Quantum free energy of a double well with a promoting mode at T = 1

With ħ and Boltzmann's constant 1, H = (p_x² + p_y²)/2 + V on the whole plane, and V = −2x² + (9/2)y² + (1/4)(x² − (1/2)y)² + (1/4)x⁴. Bound F = −T ln Z, where Z = tr e^(−H/T).

Bounds are rounded outwards (lower ones down, upper ones up), and the gaps between them come from the printed numbers, unless stated otherwise.

Expanded, V = (1/2)x⁴ − (1/4)x²y − 2x² + (73/16)y².

Take a Gaussian state centred at 0 with covariances [10/11, 0; 0, 2/11] in position and [8/7, 0; 0, 12/7] in momentum. By Wick, ⟨x⁴⟩ = 300/121, ⟨x²y⟩ = 0, ⟨x²⟩ = 10/11 and ⟨y²⟩ = 2/11, so ⟨H⟩ = 10/7 + 150/121 − 20/11 + 73/88 = 11381/6776. The covariances' product has eigenvalues (n + ½)² = 24/77, 80/77, and those Bose occupations give the entropy S = Σ[(n + 1)ln(n + 1) − n ln n] ≈ 1.2014. Any state has ⟨H⟩ − TS ≥ F (Gibbs–Bogoliubov), so F ≤ 0.4783.

Oscillator states |n,m⟩ of frequencies 9/8 and 3 have ⟨H⟩ = (16/27)n² − (269/432)n + (145/48)m + 259/216, whose lowest values are 1.169, 1.199, 2.324, 4.190, 4.220, 4.664. By Peierls's inequality their Boltzmann factors sum to at most Z, so all those with n, m ≤ 17 together give F ≤ 0.2789.

From below, V = (1/4)x² + (9/2)y² − (9/16)y − 81/32 + P with P = (1/4)(x² − (1/2)y − 9/4)² + (1/4)(x² − 9/4)² ≥ 0. Dropping P lowers every level, and leaves a harmonic well with floor −1305/512 at (0, 1/16) and ω² = 1/2, 9. The floor plus Σ T ln(2 sinh(ω/2T)), about −2.54883 − 0.32583 + 1.44893, gives F ≥ −1.4258.

Golden–Thompson, tr e^(A+B) ≤ tr e^A e^B, puts F above its classical value: Z ≤ (T/2π) ∫e^(−V/T). The first factor is 0.15915, and interval arithmetic puts the integral at most 12.402, so F ≥ −0.6800.

Jensen's inequality for paths about their centroid (Feynman–Hibbs) smears V with variance 1/(12T) = 1/12 into (1/2)x⁴ − (1/4)x²y − (7/4)x² + (73/16)y² − (1/48)y + 43/192. The same formula then bounds Z from below, with an integral of at least 6.65996, so F ≤ −0.0582.

Another split, picked for its gap in a larger basis, is V = 3x² + (9/2)y² − (5/4)y − 25/2 + P with P = (1/4)(x² − (1/2)y − 5)² + (1/4)(x² − 5)². Now keep P, and let Π project on the harmonic well's states of few quanta. The levels of ΠHΠ bound F from above. Replacing P by the smaller PΠ(ΠPΠ)⁻¹ΠP (Bazley–Fox) bounds it from below, and changes only finitely many harmonic levels, so the rest sum exactly. Gaps are relative to the estimated mean energy above V's minimum, Δ ≈ 3.14.
quanta | states | F ≥ | F ≤ | gap/Δ | time
1 | 3 | −5.780 | 1.356 | 227% | <0.01 s
2 | 6 | −3.604 | 0.791 | 140% | <0.01 s
4 | 15 | −0.542 | 0.123 | 21% | <0.01 s
6 | 28 | −0.114 | −0.084 | 0.96% | <0.01 s
8 | 45 | −0.1031 | −0.0999 | 0.10% | <0.01 s
12 | 91 | −0.102480 | −0.102411 | 0.0022% | 0.02 s
16 | 153 | −0.1024672 | −0.1024652 | 6.4×10⁻⁵% | 0.05 s
22 | 276 | −0.1024669 | −0.1024668 | 3.2×10⁻⁶% | 0.2 s
With 45 states the first levels lie in [0.645, 0.648], [0.872, 0.877], [2.462, 2.469], [3.672, 3.674], [3.729, 3.739], [3.960, 3.968]. With the first split, 45 states would leave an unrounded gap of 4.8% of Δ. That split's harmonic bound beats the first row's lower bound.

These are the bounds on F over a range of temperatures, with each simple method's parameters chosen anew.
T | harmonic: F ≥ | classical: F ≥ | 276 states | Gaussian: F ≤ | Peierls: F ≤ | Hibbs: F ≤
2 | −3.498 | −2.099 | [−1.794, −1.793] | −1.135 | −1.401 | −1.785
1 | −1.426 | −0.680 | [−0.103, −0.102] | 0.479 | 0.279 | −0.058
1/2 | −0.757 | −0.629 | [0.390, 0.391] | 0.800 | 0.771 | 0.626
1/4 | −0.536 | −0.965 | [0.561, 0.562] | 0.804 | 0.807 | 1.456